Klein–Gordon levels of a spinless particle in the Gaussian well, from both sides

In the continuum in two dimensions (ħ = c = 1, unit mass), (E − V)²ψ = (1 − ∇²)ψ with V = −1.4e^(−0.1r²). Bound the lowest positive E for |m| = 1 and |m| = 2. Errors are relative to the binding energy 1 − E.

Bounds are rounded outwards (lower ones down, upper ones up). Errors come from the printed numbers.

In each sector, and for any φ(r), completing a square gives 1 − ∇² ≥ M = 1 + φ′ + (2|m| + 1)φ/r − φ². A solution needs (E − V)² ≥ M somewhere, and V ≤ 0, so E ≥ inf L with L = V + √M. From above, a trial energy E < 1 is at or above the level once ⟨(E − V)²⟩ ≥ 1 + ⟨p²⟩ in some state, so any reduced radial function u gives E ≤ ⟨V⟩ + √(1 + ⟨p²⟩ − ⟨V²⟩ + ⟨V⟩²). From a simple start, and with coefficients from convex optimization, each step adds the term that does best and can be rounded and proved in interval arithmetic, with near ties going to the shorter formula. A few of the others, picked by rank, are compared with it, using unrounded and uncertified optima. The tables give L at a few radii, the lower bound's error, and the time to round and prove it. Errors are measured from the middle of a validated node count's interval.

Take |m| = 1.
1. With φ = 0.9, M = 2.7/r + 0.19 and L ≥ 0.284, tightest at r ≈ 1.7.
2. Adding r e^(−0.2r) removes 77% of the error. That gain would be 94% as large with r/(25 + r²) and 18% with 1/(1 + r). With φ = 0.05 + 0.619r e^(−0.2r), M = 0.15/r + 0.9975 + 2.476e^(−0.2r) − 0.1857r e^(−0.2r) − 0.383161r²e^(−0.4r) and L ≥ 0.382, tightest at r ≈ 1.4 and 6.4.
3. Adding 1/(5 + r) removes 54% of the error. That gain would be 96% as large with r e^(−2r) and 6.1% with r e^(−5r). With φ = −0.9 + 0.888r e^(−0.2r) + 4.5/(5 + r), M = −2.7/r + 0.19 + 3.552e^(−0.2r) + 1.4208r e^(−0.2r) + 13.5/(r(5 + r)) + 8.1/(5 + r) − 0.788544r²e^(−0.4r) − 7.992r e^(−0.2r)/(5 + r) − 24.75/(5 + r)² and L ≥ 0.398, tightest at r ≈ 1.7 and 5.0.
4. Adding r e^(−2r) removes 50% of the error. That gain would be 72% as large with r/(0.25 + r²) and 25% with e^(−2r). With φ = −0.9 + 0.87r e^(−0.2r) + 4.78/(5 + r) − 0.44r e^(−2r), φ′ + 3φ/r = −2.7/r + 0.174(20 − r)e^(−0.2r) + 4.78(15 + 2r)/(r(5 + r)²) + 0.88(r − 2)e^(−2r) and L ≥ 0.4048, tightest at r ≈ 1.9 and 4.9.
A node count gives 0.411677 < E < 0.411678.
step | L(0.5) | L(1.1) | L(1.8) | L(2.6) | L(4) | error | time
1 | 0.999 | 0.386 | 0.287 | 0.396 | 0.647 | 22% | 20 ms
2 | 0.472 | 0.390 | 0.391 | 0.439 | 0.476 | 5.0% | 50 ms
3 | 0.476 | 0.416 | 0.399 | 0.415 | 0.418 | 2.3% | 0.2 s
4 | 0.4127 | 0.4172 | 0.4049 | 0.4139 | 0.4172 | 1.2% | 0.3 s
u = r^(3/2) e^(−0.9r) has ⟨p²⟩ = 0.81, ⟨V⟩ ≈ −0.8655 and ⟨V²⟩ ≈ 0.8657, so the root is about 1.3013 and E ≤ 0.436 (4.1%). u = r^(3/2) e^(−1.32√(r² + 4)) has ⟨p²⟩ ≈ 0.833174, ⟨V⟩ ≈ −0.911061 and ⟨V²⟩ ≈ 0.912632, so the root is about 1.323093 and E ≤ 0.41204 (0.062%). The Schrödinger level, near 0.4979 with its rest mass, is too high by about 15%.

Take |m| = 2.
1. With φ = 0.8, M = 4/r + 0.36 and L ≥ 0.593, tightest at r ≈ 1.8 and ∞.
2. Adding r e^(−0.2r) removes 68% of the error. That gain would be 93% as large with r/(25 + r²). With φ = 0.3 + 0.47r e^(−0.2r), M = 1.5/r + 0.91 + 2.82e^(−0.2r) − 0.376r e^(−0.2r) − 0.2209r²e^(−0.4r) and L ≥ 0.687, tightest at r ≈ 1.8.
3. Adding r e^(−0.1r) removes 76% of the error. That gain would be 98% as large with r/(100 + r²). The constant drops out. With φ = r e^(−0.2r) − 0.213r e^(−0.1r), M = 1 − 1.278e^(−0.1r) + 0.0213r e^(−0.1r) + 6e^(−0.2r) − 0.2r e^(−0.2r) − 0.045369r²e^(−0.2r) + 0.426r²e^(−0.3r) − r²e^(−0.4r) and L ≥ 0.721, tightest at r ≈ 2.2.
A node count gives 0.731721 < E < 0.731722.
step | L(0.9) | L(1.6) | L(2.4) | L(3.4) | L(5) | error | time
1 | 0.901 | 0.607 | 0.637 | 0.799 | 0.962 | 52% | 20 ms
2 | 0.836 | 0.694 | 0.708 | 0.775 | 0.784 | 17% | 50 ms
3 | 0.801 | 0.734 | 0.722 | 0.734 | 0.724 | 4.0% | 70 ms
u = r^(5/2) e^(−r) has ⟨p²⟩ = 1, ⟨V⟩ ≈ −0.6284 and ⟨V²⟩ ≈ 0.5095, so the root is about 1.3731 and E ≤ 0.745 (4.9%). u = r^(5/2) e^(−1.38√(r² + 4)) has ⟨p²⟩ ≈ 1.152274, ⟨V⟩ ≈ −0.704375 and ⟨V²⟩ ≈ 0.584999, so the root is about 1.436461 and E ≤ 0.73209 (0.14%).

Without the node counts, the best bounds above put the step from one of these levels to the next between 0.308 and 0.328.